Lehmann's bounds on three ³A₁ levels of two electrons on charges 1, 1, 1, 1 and 1/2 (centred square, R = 2 bohr)

Two electrons move in the continuum around fixed point charges: X(2), X(3), X(4) and X(5) go round a square, at a distance R from X(1) at its centre, where R = 2. In atomic units Ĥ = h₁ + h₂ + 1/r₁₂, with h = −∇²/2 − 1/r_X(1) − 1/r_X(2) − 1/r_X(3) − 1/r_X(4) − (1/2)/r_X(5). Energies omit the Coulomb energy among the centres, (1/2)/2 + 3·1/2 + 2·(1/2)/2.828 + 2·1/2.828 + (1/2)/4 + 1/4 ≈ 3.186. The point group is C2v, with X(1) at (0, 0, −0.22), X(2) at (0, 2.00, −0.22), X(3) at (0, 0, 1.78) and X(5) at (0, 0, −2.22) and the others placed by symmetry. In the sector ³A₁ (totally symmetric), the levels are E₀ ≤ E₁ ≤ …, with each multiplet counted once. Enclose the lowest few together.

Energy bounds are rounded outwards (lower ones and ρ down, upper ones up), and certified gaps are rounded up. Heights above E₀ and their percentages come from the printed bounds.

The states of h below −0.483 are counted by the eigenvalues above 1 of its Birman–Schwinger kernel. Expanding that in 1425 Sturmians, with a bound on the rest, shows that eigenvalue number 29 is at most 0.971, so there are only 28: 12×a₁ + 7×b₂ + 6×b₁ + 3×a₂. Gaussian orbitals |i⟩ approximate those, and 3×b₂ + 4×a₁ + a₂ + b₁ more allow for correlation. Bounds on their residuals prove h ≥ Σ eᵢ|i⟩⟨i| − 0.483(1 − P), where P projects on all 37. These are the main ones used below, with their radius about the centre of charge, their mean inverse distance from each kind of centre (which shows where they sit) and their e:

orbital | √⟨r²⟩ | ⟨1/r_X(1)⟩ | ⟨1/r_X(2)⟩ | ⟨1/r_X(3)⟩ | ⟨1/r_X(5)⟩ | e
1a₁ | 1.47 | 1.06 | 0.52 | 0.58 | 0.44 | −2.2549
2a₁ | 2.13 | 0.57 | 0.40 | 0.96 | 0.41 | −1.6511
3a₁ | 2.48 | 0.65 | 0.66 | 0.36 | 0.37 | −1.3708
4a₁ | 2.8 | 0.54 | 0.36 | 0.43 | 0.69 | −1.1938
5a₁ | 3.3 | 0.36 | 0.32 | 0.37 | 0.30 | −0.9130
6a₁ | 4.2 | 0.34 | 0.26 | 0.38 | 0.26 | −0.8195
7a₁ | 4.4 | 0.32 | 0.31 | 0.30 | 0.28 | −0.7149

Without repulsion a configuration has its bare energy, the sum of its e. A state with an electron outside P is only known to lie above −2.2549 − 0.483 = −2.7379, a ceiling on every bound from these orbitals. Bazley's projection restores part of the repulsion: by Cauchy–Schwarz, 1/r₁₂ is at least the operator that is (Q r₁₂ Q)⁻¹ on a set Q of configurations and 0 elsewhere, so that replacement lowers every level.

Alone in Q, a configuration is lifted by 1/⟨r₁₂⟩, which is less than its true ⟨1/r₁₂⟩, while the others stay at their bare energies. The lowest few are:

sector | configuration | bare | ⟨r₁₂⟩ | bare + 1/⟨r₁₂⟩ | ⟨1/r₁₂⟩
³A₁ | 1a₁ 2a₁ | −2.2549 − 1.6511 = −3.9060 | 2.688 | −3.53 | 0.425
³A₁ | 1a₁ 3a₁ | −2.2549 − 1.3708 = −3.6257 | 2.730 | −3.26 | 0.418
³A₁ | 1a₁ 4a₁ | −2.2549 − 1.1938 = −3.4487 | 2.974 | −3.11 | 0.388
³A₁ | 1a₁ 5a₁ | −2.2549 − 0.9130 = −3.1679 | 3.432 | −2.88 | 0.337
³A₁ | 1a₁ 6a₁ | −2.2549 − 0.8195 = −3.0744 | 4.125 | −2.83 | 0.291
³A₁ | 2a₁ 3a₁ | −1.6511 − 1.3708 = −3.0219 | 3.117 | −2.70 | 0.368
³A₁ | 1a₁ 7a₁ | −2.2549 − 0.7149 = −2.9698 | 4.319 | −2.74 | 0.280

That projection supplies a ρ ≤ Eₙ. Take the lowest n Ritz functions ψ of K correlated Gaussians, with upper bounds λ and residuals r = (Ĥ − λ)ψ. If their matrix of (Ĥ − x)(Ĥ − ρ) has k negative eigenvalues, then at least k levels lie between x and ρ, so Eₙ₋ₖ > x. That is Lehmann's bound. Even with half its kinetic energy, h is certified to stay above −2.9. So with T the electrons' kinetic energy and any s > 0, Ĥ + c ≥ (T + s)/2 for c = 5.8 + s/2. Dividing the product by Ĥ + c gives a weighted bound, in which (ρ + c)μ takes the place of ‖r‖² when x is near λ, for a certified μ ≥ 2⟨r|(T + s)⁻¹|r⟩. For comparison, "one by one" estimates the gap from applying that to single functions from the top down, each taking as its ρ the better of the result for the level above and Bazley's bound on it.

³A₁ has 16·15/2 (a₁⊗a₁) + 10·9/2 (b₂⊗b₂) + 7·6/2 (b₁⊗b₁) + 4·3/2 (a₂⊗a₂) = 192 configurations. With Q made from the lowest orbitals:

orbitals | size of Q | E₀ ≥ | E₁ ≥ | E₂ ≥ | E₃ ≥
3 | 1 | −3.6257 | −3.5340 | −3.4487 | −3.1679
4 | 3 | −3.5324 | −3.4487 | −3.2593 | −3.1679
6 | 6 | −3.5235 | −3.2581 | −3.1679 | −3.1101
9 | 11 | −3.5218 | −3.2578 | −3.1100 | −3.0744
13 | 21 | −3.5164 | −3.2544 | −3.1075 | −2.9698
28 | 105 | −3.5128 | −3.2461 | −3.0994 | −2.8671
32 | 145 | −3.5104 | −3.2437 | −3.0936 | −2.8667
37 | 192 | −3.5059 | −3.2405 | −3.0913 | −2.8631

Take n = 3, ρ = −2.864, s = 1 and c = 6.3. In brackets is each Ritz value's gap to its weighted lower bound, with both rounded outwards:

K | λ₀ | λ₁ | λ₂ | seconds
6 | −3.410 (1.628) | −3.152 (0.960) | −2.965 (1.072) | 0.5
12 | −3.469 (0.627) | −3.184 (0.639) | −3.034 (0.736) | 1.0
24 | −3.487 (0.135) | −3.211 (0.287) | −3.068 (0.406) | 2.5
48 | −3.4964 (0.0460) | −3.222 (0.085) | −3.079 (0.162) | 6.2
96 | −3.4996 (0.0079) | −3.226 (0.018) | −3.0839 (0.0322) | 21
192 | −3.5001 (0.0015) | −3.2267 (0.0036) | −3.0847 (0.0058) | 76

At K = 192, the certified gaps compare with the estimates from the matrix's diagonal alone:

level | ‖r‖²/(ρ − λ) | unweighted gap | μ(ρ + c)/(ρ − λ) | weighted gap | one by one
E₀ | 0.0743/0.6361 ≈ 0.12 | 0.13 | 0.000262·3.436/0.6361 ≈ 0.0014 | 0.0015 | 0.0030
E₁ | 0.0772/0.3627 ≈ 0.21 | 0.22 | 0.000363·3.436/0.3627 ≈ 0.0034 | 0.0036 | 0.0085
E₂ | 0.0767/0.2207 ≈ 0.35 | 0.34 | 0.000366·3.436/0.2207 ≈ 0.0057 | 0.0058 | 0.0057

level | leading configurations (uncertified) | best enclosure | height above E₀
E₀ | 1a₁ 2a₁ 98% | [−3.5016, −3.5001] | —
E₁ | 1a₁ 3a₁ 97% | [−3.2303, −3.2267] | [0.2698, 0.2749] (±0.94%)
E₂ | 1a₁ 4a₁ 96% | [−3.0905, −3.0847] | [0.4096, 0.4169] (±0.88%)